The monomer–dimer gas on a two-dimensional net with coordination 3 and 4

The infinite net has sites A, B, C and D in each cell (r₁,r₂). The bonds are A–B, A–D, A–D(1,0), A–D(0,−1), B–C, B–C(1,0), C–D and their translates, where a bare letter means cell 0. Dimers cover bonds, no two sharing a site, with activity z = 1/2. Bound the pressure p = lim (ln Z)/N per site.

Bounds are rounded outwards (lower ones down, upper ones up). Gaps and percentages come from the printed numbers.

By Heilmann–Lieb the matching polynomial's roots are real, with squares x ≤ 4(4 − 1) = 12. So p is the mean of g(x) = ½ ln(1 + (1/2)x), whose derivatives alternate in sign. By Godsil, ⟨xᵏ⟩ counts closed walks of length 2k on the tree of self-avoiding paths.

From A or D, the paths of 1, 2, … steps number 4, 11, 28, 66, 158, and the closed walks of 2, 4, … steps 4, 4² + 2 + 3×3 = 27, 4³ + 2×4×11 + 2² + 3×3² + 28 = 211, then 1766 and 15391.
From B or C, the paths of 1, 2, … steps number 3, 7, 19, 48, 124, and the closed walks of 2, 4, … steps 3, 3² + 3 + 2×2 = 16, 3³ + 2×3×7 + 3² + 2×2² + 19 = 105, then 773 and 6126.
With two rings of 4 bonds per cell, the mean first departs from that on the tree of all non-reversing paths at k = 4: 2547/2 − 8×2/4 = 2539/2.

For k = 0, 1, …, the moments mₖ = ⟨xᵏ⟩ begin 1, 7/2, 43/2, 158, 2539/2, 21517/2, 94445, 1700055/2. The means of (12 − x)xᵏ begin 17/2, 41/2, 100, 1253/2, 8951/2, 34657.

A Gauss, Radau or Lobatto rule replaces the spectrum by a few weighted nodes with the same moments up to order K, fixing none, one or both ends of x's range as nodes. The others are the roots of a polynomial that is orthogonal under the weight which vanishes at those ends. The rule integrates a Hermite interpolant of g, whose remainder has one sign, so rules with a node at 0 give lower bounds and the others upper bounds.
K = 1: Lobatto gives (17/24) g(0) + (7/24) g(12), so p ≥ 0.283.
   Gauss gives g(7/2), so p ≤ 0.506.
K = 2: Radau gives (37/86) g(0) + (49/86) g(43/7), so p ≥ 0.399.
   Radau gives (289/326) g(41/17) + (37/326) g(12) ≈ 0.3507 + 0.1104, so p ≤ 0.462.
K = 3: Lobatto gives (573/1600) g(0) + 0.5901 g(200/41) + (121/2336) g(12) ≈ 0 + 0.364 + 0.050, so p ≥ 0.414.
   Gauss, from the roots of 37x² − 331x + 363, gives 0.6523 g(1.280) + 0.3477 g(7.666) ≈ 0.1613 + 0.2739, so p ≤ 0.436.
K = 4: Radau, from the roots of 121x² − 1395x + 3107, gives (826/3107) g(0) + 0.500259 g(3.01649) + 0.23389 g(8.512) ≈ 0 + 0.23001 + 0.19406, so p ≥ 0.4240.
   Radau, from the roots of 573x² − 4367x + 3791, gives 0.578547 g(0.9991) + 0.397086 g(6.622) + 0.0243665 g(12) ≈ 0.11720 + 0.29011 + 0.02371, so p ≤ 0.4311.
K = 5: Lobatto, from the roots of 3791x² − 38797x + 73397, gives 0.2357 g(0) + 0.47037 g(2.5050) + 0.2821 g(7.729) + 0.01178 g(12) ≈ 0 + 0.19098 + 0.22314 + 0.01146, so p ≥ 0.4255.
   Gauss, from the roots of 413x³ − 5869x² + 20513x − 10866, gives 0.4583 g(0.6425) + 0.375025 g(4.53181) + 0.16666 g(9.0364) ≈ 0.06384 + 0.22193 + 0.14233, so p ≤ 0.4281.
K = 6: Radau, from the roots of 3622x³ − 60679x² + 286057x − 331735, gives 0.1895 g(0) + 0.395533 g(1.72732) + 0.288867 g(5.66391) + 0.126118 g(9.36167) ≈ 0 + 0.123118 + 0.194028 + 0.109540, so p ≥ 0.42668.
   Radau, from the roots of 34606x³ − 448169x² + 1386495x − 621989, gives 0.417984 g(0.538413) + 0.369739 g(3.94040) + 0.20670425 g(8.4718067) + 0.005573 g(12) ≈ 0.049822 + 0.201254 + 0.171104 + 0.005422, so p ≤ 0.42761.

Gaps are relative to the last row's midpoint, p ≈ 0.427, and some odd K are skipped.
K | p ≥ | p ≤ | gap/p
6 | 0.42668 | 0.42761 | 0.22%
7 | 0.42687 | 0.42722 | 0.082%
8 | 0.42702 | 0.42716 | 0.033%
10 | 0.427071 | 0.427091 | 0.0047%
12 | 0.4270785 | 0.4270815 | 0.00070%
14 | 0.42707959 | 0.42708006 | 0.00011%
15 | 0.42707968 | 0.42707988 | 4.7×10⁻⁵%
These rules and 16 exact moments took 0.6 s. The Mayer series begins 7/8 − 43/32 + 79/24 − 2539/256 ≈ −7.095, with growing terms. Over a range of z, K = 8 gives:
z | p ≥ | p ≤
1/8 | 0.164841 | 0.164842
1/4 | 0.274484 | 0.274492
1/2 | 0.42702 | 0.42716
1 | 0.6215 | 0.6228
2 | 0.8520 | 0.8578
5 | 1.195 | 1.221

The covered share of the sites is ρ = ⟨zx/(1 + zx)⟩. Its derivatives in x alternate too, and the rules without the top node are Padé approximants. These are the first few.
ρ ≤ 7z/(2 + 7z) ≤ 0.6364
ρ ≥ 49z/(14 + 86z) ≥ 0.4298
ρ ≤ (259z + 726z²)/(74 + 662z + 726z²) ≤ 0.5303
ρ ≥ (847z + 4562z²)/(242 + 2790z + 6214z²) ≥ 0.4902
ρ ≤ (2891z + 23324z² + 21732z³)/(826 + 11738z + 41026z² + 21732z³) ≤ 0.5081
K = 15 gives 0.5030060 ≤ ρ ≤ 0.5030085. The Bethe approximation, which ignores rings, gives p ≈ 0.42664, and that lies 0.10% of p below the lower bound.